A ±J spin glass on the diamond lattice, repeating every 24 sites

The infinite diamond lattice has sites (0,0,0), (1,1,1), repeated with periods (2,2,0), (2,0,2) and (0,2,2), with metric R² = x² + y² + z². Spins σ = ±1 have H = −Σ J σσ′, with bonds on the pairs at R² = 3. The couplings have periods (6,6,0), (4,0,4) and (0,4,4). A cell's sites are a (0,0,0), b (2,2,0), c (4,4,0), d (1,1,1), e (3,3,1), f (5,5,1), g (2,0,2), h (0,2,2), i (4,2,2), j (2,4,2), k (6,4,2), l (4,6,2), m (3,1,3), n (1,3,3), o (5,3,3), p (3,5,3), q (7,5,3), r (5,7,3), s (2,2,4), t (4,4,4), u (6,6,4), v (3,3,5), w (5,5,5), x (7,7,5). Two letters name a bond, which may cross into the next cell. Unless listed, J = 1.

Sample 1: J = −1 on be, cr, hr, jn, jp, jw, ko, lx, ms, sx, tw, uw.
Sample 2: J = −1 on bp, cq, dh, hn, lr, tv.
Sample 3: J = −1 on ad, cf, dg, ej, gq, hv, im, jn, jw, ko, lp, tw, uw, ux.
Sample 4: J = −1 on ad, af, bd, bp, cf, cq, fk, hr, im, io, iw, jw, kx, qu.

Bound each sample's ground-state energy per cell, E₀, over all configurations of the infinite lattice.

Per cell, E = −S + 2W, where S is the sum of the strengths |J|, and W is that sum over the broken (positive) terms. A loop with a negative product of J is frustrated: it must break a bond. If such loops are weighted so that those through each term add to at most its strength, their total weight is at most W. Those tried here repeat no letter, and loops must close in the infinite lattice.

Sample 1 has S = 48. Its shortest candidates have 6 terms (adhrlf, adhvsm, afkxsn, aflxsm, bdgmie, bejwto, ceiokf, cejplf, cfkxur, cflxuq, dgmsnh, dgqurh, eiotpj, fkotpl, gmiwtv, gqkxsv, hnjwtv, hrlxsv, imsvto, kotwuq), and the best weights give W ≥ 16/3. Breaking cf, dh, ei, sx, tw in 2/3 of the cells and dg, fk, fl, ot, sv, tv in 1/3 of the cells would pay for these, but gives aflxuqgm only 1/3 of a break. Allowing up to 8 terms (52 candidates) gives 6.
The certificate puts weight 1/2 on adhvsm, cflxuq, eiotpj, gmiwtv, hnjwtv, afkxurhn, cqgvsxlr; 1/4 on adhrlf, afkxsn, bdgmie, cejplf, ceiokf, dgqurh, adgqkxsn, bdgmsnje, imsnjpto, kotplruq. So E₀ ≥ −48 + 2·6 = −36.
Setting σ = +1 only on c, e, h, i, j, m, o, w, and reversing all spins with each step of (4,0,4), breaks cf, dh, gm, hn, ot, sx, so W = 6 and E₀ = −36. The shortest loops proved 89% of W. A ground state can break terms with spare strength only at zero density, and here these are am, bd, be, bo, bp, ce, cr, iw, jw, ko, kq, lp, uw.

Sample 2 has S = 48. Its shortest candidates have 6 terms (adbpjn, adhvsm, afcqgm, afcrhn, amgvhn, becqko, beiwtp, boiwjp, bokxlp, cejwuq, cflxuq, cqgvhr, dgqurh, fkqurl, gmiwtv, hnsxur, hrlxsv, imsvto, jnsvtp, lptwur), and the best weights give W ≥ 11/2. Breaking sv in every cell and an, bo, bp, cq, gm, hr, qu, ru, tw in 1/2 of the cells would pay for these, but gives adgvtpjn only 1/2 of a break. Allowing up to 8 terms (56 candidates) gives 6.
The certificate puts weight 1/2 on adhvsm, adbpjn, afcrhn, afcqgm, bokxlp, cejwuq, dgqurh, imsvto, lptwur, becrlxko, bdgvtwie, gmiwjnhv. So E₀ ≥ −48 + 2·6 = −36.
Setting σ = +1 on the whole cell breaks bp, cq, dh, hn, lr, tv, so W = 6 and E₀ = −36. The shortest loops proved 92% of W. Strength is spare on ei, ej, fk, fl, io, jp, kq, ns, ot, pt, sx, ux.

Sample 3 has S = 48. Its shortest candidates have 6 terms (adgqkf, adhrlf, afcrhn, amgvhn, amiwjn, bdgvtp, bdhvto, becqko, becrlp, beiwtp, bejwto, boiwjp, ceiwur, cejplf, cejwuq, dgmsnh, eimsnj, eiotpj, gqkxsv, hnsxur, hrlxsv, imsvto, iokxuw, jnsvtp, kotwuq, lptwur), and the best weights give W ≥ 6.
The certificate puts weight 1/2 on adhrlf, amiwjn, afcrhn, bejwto, becrlp, bdgvtp, cejplf, dgmsnh, gqkxsv, iokxuw, jnsvtp, kotwuq. So E₀ ≥ −48 + 2·6 = −36.
Setting σ = +1 only on a, f, g, k, l, m, n, s, v, w, x breaks ej, hn, iw, kq, lr, tv, so W = 6 and E₀ = −36. Strength is spare on ad, am, bd, bo, cq, ei, fk, gm, gq, hv, im, io, lx, ms, qu, ru, sx, ux.

Sample 4 has S = 48. Its shortest candidates have 6 terms (adbpjn, adgqkf, adgvsn, adhrlf, adhvsm, afcqgm, afcrhn, afkxsn, aflxsm, amiwjn, bdhnje, bdhvto, becqko, becrlp, bejwto, ceiokf, ceiwur, cejplf, cejwuq, cfkxur, cflxuq, eimsnj, eiotpj, fkotpl, gmsxuq, gqkxsv, hnjwtv, hnsxur, hrlxsv, iokxuw, jplxuw, kotwuq), and the best weights give W ≥ 6.
The certificate puts weight 1 on adgvsn, aflxsm, becqko, cfkxur, eiotpj, hnjwtv. So E₀ ≥ −48 + 2·6 = −36.
Setting σ = +1 only on c, d, g, h, k, m, n, o, q, s, x, and reversing all spins with each step of (4,0,4) or (0,4,4), breaks af, ce, jn, ot, sv, ux, so W = 6 and E₀ = −36. Strength is spare on bd, bp, dh, gm, gq, hr, im, iw, lp, lr, qu, uw.

All this took 1 s.